Building the Kantorovich potential of five atoms on 10 sites of a honeycomb lattice

A finite lattice model has five atoms, at most one per site. Along two unit vectors at 60°, the sites are A (3,0), B (4,0), C (1,1), D (2,1), E (4,1), F (0,2), G (2,2), H (3,2), J (1,3), K (3,3):

      A B
   C D   E
  F   G H
     J   K

The soft-core pair energy 100/(1 + r⁶/27) is rounded to w = 96, 50, 30, 7, 4, 2, 1 at squared distances r² = 1, 3, 4, 7, 9, 12, 13. The mean occupations are ρ = A 0.4, B 0.4, C 0.4, D 0.9, E 0.5, F 0.2, G 0.6, H 0.8, J 0.4, K 0.4. A plan is a mixture of configurations (lists of occupied sites) with these means, and V is the least mean repulsion of any plan. No quantum state with these occupations has less.

The pair energies are
   B  C  D  E  F  G  H  J  K
A 96 50 96 50  7 50 30  7  4
B     7 50 96  2 30 50  4  7
C       96  4 96 50  7 30  2
D          30 50 96 50 50  7
E              1 50 96  7 50
F                30  4 50  1
G                   96 96 50
H                      50 96
J                         30

Given any potential u on the sites, call a configuration's repulsion minus its sum of u its net energy. If c is the lowest of the 252 net energies, averaging gives V ≥ c + Σ u_i ρ_i. Start from the Fermi–Amaldi potential, 4/5 of Σ_{j≠i} w_ij ρ_j, rounded: u = A 184, B 158, C 143, D 194, E 173, F 103, G 244, H 196, J 148, K 124. The lowest is ACEJK, with c = 234 − 184 − 143 − 173 − 148 − 124 = −538, so V ≥ −538 + 887.7 = 349.7.

If every lowest configuration has at most k atoms in a set S, but ρ(S) > k, raising u on S by δ gains δ(ρ(S) − k), until a fuller configuration ties. Each step scans many sets for an S with a large gain. It lists the configurations that are lowest, then one that ties with them soonest and its present net energy.
1. S = DH has ρ = 1.7 but gets none from ACEJK. ACEHJ has 1 there, at 331 − 184 − 143 − 173 − 196 − 148 = −513, so δ = 25. Now u = (184, 158, 143, 219, 173, 103, 244, 221, 148, 124), c = −538, V ≥ 392.2.
2. S = DGHJ has ρ = 2.7 but gets at most 2 from ACEHJ, ACEJK. BCDHJ has 3 there, at 394 − 158 − 143 − 219 − 221 − 148 = −495, so δ = 43. Now u = (184, 158, 143, 262, 173, 103, 287, 264, 191, 124), c = −624, V ≥ 422.3.
3. S = ABCDEGHK has ρ = 4.4 but gets 4 from ACEHJ, BCDHJ. BCDGH has 5 there, at 532 − 158 − 143 − 262 − 287 − 264 = −582, so δ = 42. Now u = (226, 200, 185, 304, 215, 103, 329, 306, 191, 166), c = −792, V ≥ 439.1.
4. S = ADEGHK has ρ = 3.6 but gets at most 3 from ACEHJ, BCDGH, BCDHJ. ACEGH has 4 there, at 483 − 226 − 185 − 215 − 329 − 306 = −778, so δ = 14. Now u = (240, 200, 185, 318, 229, 103, 343, 320, 191, 180), c = −834, V ≥ 447.5.
5. S = CDEFGHJK has ρ = 4.2 but gets 4 from ACEGH, ACEHJ, BCDGH. CDEHJ has 5 there, at 420 − 185 − 318 − 229 − 320 − 191 = −823, so δ = 11. Now u = (240, 200, 196, 329, 240, 114, 354, 331, 202, 191), c = −878, V ≥ 449.7.
6. S = F has ρ = 0.2 but gets none from ACEGH, ACEHJ, BCDGH, CDEHJ. BDFGH has 1 there, at 458 − 200 − 329 − 114 − 354 − 331 = −870, so δ = 8. Now u = (240, 200, 196, 329, 240, 122, 354, 331, 202, 191), c = −878, V ≥ 451.3.
7. S = ABDEK has ρ = 2.6 but gets 2 from ACEGH, ACEHJ, BCDGH, BDFGH, CDEHJ. ADEHJ has 3 there, at 466 − 240 − 329 − 240 − 331 − 202 = −876, so δ = 2. Now u = (242, 202, 196, 331, 242, 122, 354, 331, 202, 193), c = −882, V ≥ 452.5.
8. S = K has ρ = 0.4 but gets none from ACEGH, ACEHJ, ADEHJ, BCDGH, BDFGH, CDEHJ. ACGHK has 1 there, at 435 − 242 − 196 − 354 − 331 − 193 = −881, so δ = 1. Now u = (242, 202, 196, 331, 242, 122, 354, 331, 202, 194), c = −882, V ≥ 452.9.
9. S = DGHJK has ρ = 3.1 but gets at most 3 from ACEGH, ACEHJ, ACGHK, ADEHJ, BCDGH, BCDGK, BCDHK, BCGHK, BDFGH, CDEGK, CDEHJ. ADHJK has 4 there, at 420 − 242 − 331 − 331 − 202 − 194 = −880, so δ = 2. Now u = (242, 202, 196, 333, 242, 122, 356, 333, 204, 196), c = −888, V ≥ 453.1.

The lowest configurations can now be mixed into ρ, and such a plan attains the bound:
probability | configuration | repulsion | sum of u
0.3 | ADEHJ | 96 + 50 + 30 + 7 + 30 + 50 + 50 + 96 + 7 + 50 = 466 | 1354
0.2 | BDFGH | 50 + 2 + 30 + 50 + 50 + 96 + 50 + 30 + 4 + 96 = 458 | 1346
0.2 | CDEGK | 96 + 4 + 50 + 2 + 30 + 96 + 7 + 50 + 50 + 50 = 435 | 1323
0.1 | ADHJK | 96 + 30 + 7 + 4 + 50 + 50 + 7 + 50 + 96 + 30 = 420 | 1308
0.1 | BCDGH | 7 + 50 + 30 + 50 + 96 + 50 + 7 + 96 + 50 + 96 = 532 | 1420
0.1 | BCGHK | 7 + 30 + 50 + 7 + 50 + 7 + 2 + 96 + 50 + 96 = 395 | 1283
Hence V = 0.3·466 + 0.2·458 + 0.2·435 + 0.1·420 + 0.1·532 + 0.1·395 = 453.1, which is 101.3 below the mean field, Σ_{i<j} w_ij ρ_i ρ_j = 554.4. Relative to that 101.3, the gap was 102% initially, 30% after step 2, 3.4% after step 5, 0.59% after step 7 and 0.20% after step 8.